Magnetization steps of spins 1 on a ring of 6 with second-neighbour bonds

All 6 sites have spin s = 1. H = Σ J Sᵢ·Sⱼ over 12 bonds:
J = 3 on 1–2, 1–6, 2–3, 3–4, 4–5, 5–6
J = 1 on 1–3, 1–5, 2–4, 2–6, 3–5, 4–6
Bound the lowest energy E(S) of each total spin. With M the total Sᶻ, which M are provably the ground state's in H − hM?

Bounds on E(S) are rounded outwards (lower ones down, upper ones up). Gaps, steps and percentages come from the printed numbers.

The polarized state has E(6) = 6×3 + 6×1 = 24. A magnon Σ uᵢS⁻ᵢ lowers this by ε if εuᵢ = Σⱼ J sⱼ(uᵢ − uⱼ). Here Σⱼ J sⱼ is 8 on every site, which leads to ε(ε − 6)²(ε − 12)³ = 0. The largest ε is 12 (3-fold). With each spin split into 2s spins 1/2, magnons are bosons whose hard cores and SᶻSᶻ repulsion (J > 0) only raise the energy, so E(6 − k) ≥ 24 − 12k, and ε is the saturation field. A mode with this ε has u = 2 on {3}, 1 on {1}, −1 on {4} and −2 on {2}, and 0 elsewhere.

For S = 4, split H − 10M into solvable pieces, whose minima add up to a lower bound. S(A) sums the spins on the sites A, and a ⊗ b → c gives the sizes of two spins and of their sum. M′ is a piece's own M:
  S₁·S₂ − 2M′ is least at 1 ⊗ 1 → 1: −1 − 2×1 = −3; likewise S₁·S₆, S₂·S₃, S₃·S₄, S₄·S₅ and S₅·S₆
  0.5 S(1,2,3)² − 2M′ is least at spin 1: 0.5×2 − 2×1 = −1; likewise S(1,2,6)², S(1,5,6)², S(2,3,4)², S(3,4,5)² and S(4,5,6)²
Bonds in several pieces get their full J: 3×1 = 3 on 1–2 (and bonds equivalent by symmetry). The pieces' fields total 5×2 = 10 on every site. Subtract the squares' s(s+1) terms, 18. The sum is −6×3 − 6×1 − 18 = −42, so at M = S, E(S) ≥ −42 + 10S.

A moment bound minimizes ⟨H⟩ requiring only ⟨O†O⟩ ≥ 0 for spin polynomials O of a given degree (at degree 3, scalars and vectors on connected sites), and that S² acts as S(S+1) in the moments used. From degree 2 it also uses two facts about a sector's lowest state: ⟨[H, Sᵢ·Sⱼ×Sₖ]⟩ = 0, and ⟨[O, [H, O]]⟩ ≥ 0 for O = Σ c Sᵢ·Sⱼ. At S = 4 the sizes are 3 (<0.1 s), 20 (<0.1 s) and 75 (0.4 s) moments. Certified bounds on E(S), with the pieces retuned for each S:
S | multiplets | magnons ≥ | pieces ≥ | degree 1 ≥ | degree 2 ≥ | degree 3 ≥ | trial ≤
5 | 5 | 12.000 | 11.000 | 5.999 | 11.081 | 11.999 | 12.000
4 | 15 | 0.000 | −2.000 | −4.001 | 0.171 | 0.568 | 0.569
3 | 29 | −12.000 | −12.000 | −12.001 | −8.660 | −7.834 | −7.672
2 | 40 | −24.000 | −20.000 | −18.001 | −15.280 | −14.937 | −14.929
1 | 36 | −36.000 | −24.000 | −22.001 | −19.544 | −19.024 | −19.000
0 | 15 | −48.000 | −27.000 | −24.001 | −21.587 | −21.349 | −21.348

Relative to the spectrum's width, about 24 + 21.348 = 45.348, the worst gaps to the trial energies are 59% for magnons (at S = 0), 12% for pieces (at S = 0), 13% for degree 1 (at S = 5), 2.2% for degree 2 (at S = 3) and 0.36% for degree 3 (at S = 3).

M = S is lowest wherever its trial energy − hS is below the lower bound − hS′ of every other spin S′. That proves these steps below saturation:
  M = 0 between h = 0 and −19.024 + 21.348 = 2.324
  M = 1 between h = −19 + 21.349 = 2.349 and −14.937 + 19 = 4.063
  M = 2 between h = −14.929 + 19.024 = 4.095 and −7.834 + 14.929 = 7.095
  M = 3 between h = −7.672 + 14.937 = 7.265 and 0.568 + 7.672 = 8.24
  M = 4 between h = 0.569 + 7.834 = 8.403 and 12 − 0.569 = 11.431
  M = 5 between h = 12 − 0.568 = 11.432 and 24 − 12 = 12
The widest of these, at 2/3 of the full M, spans 25% of the saturation field.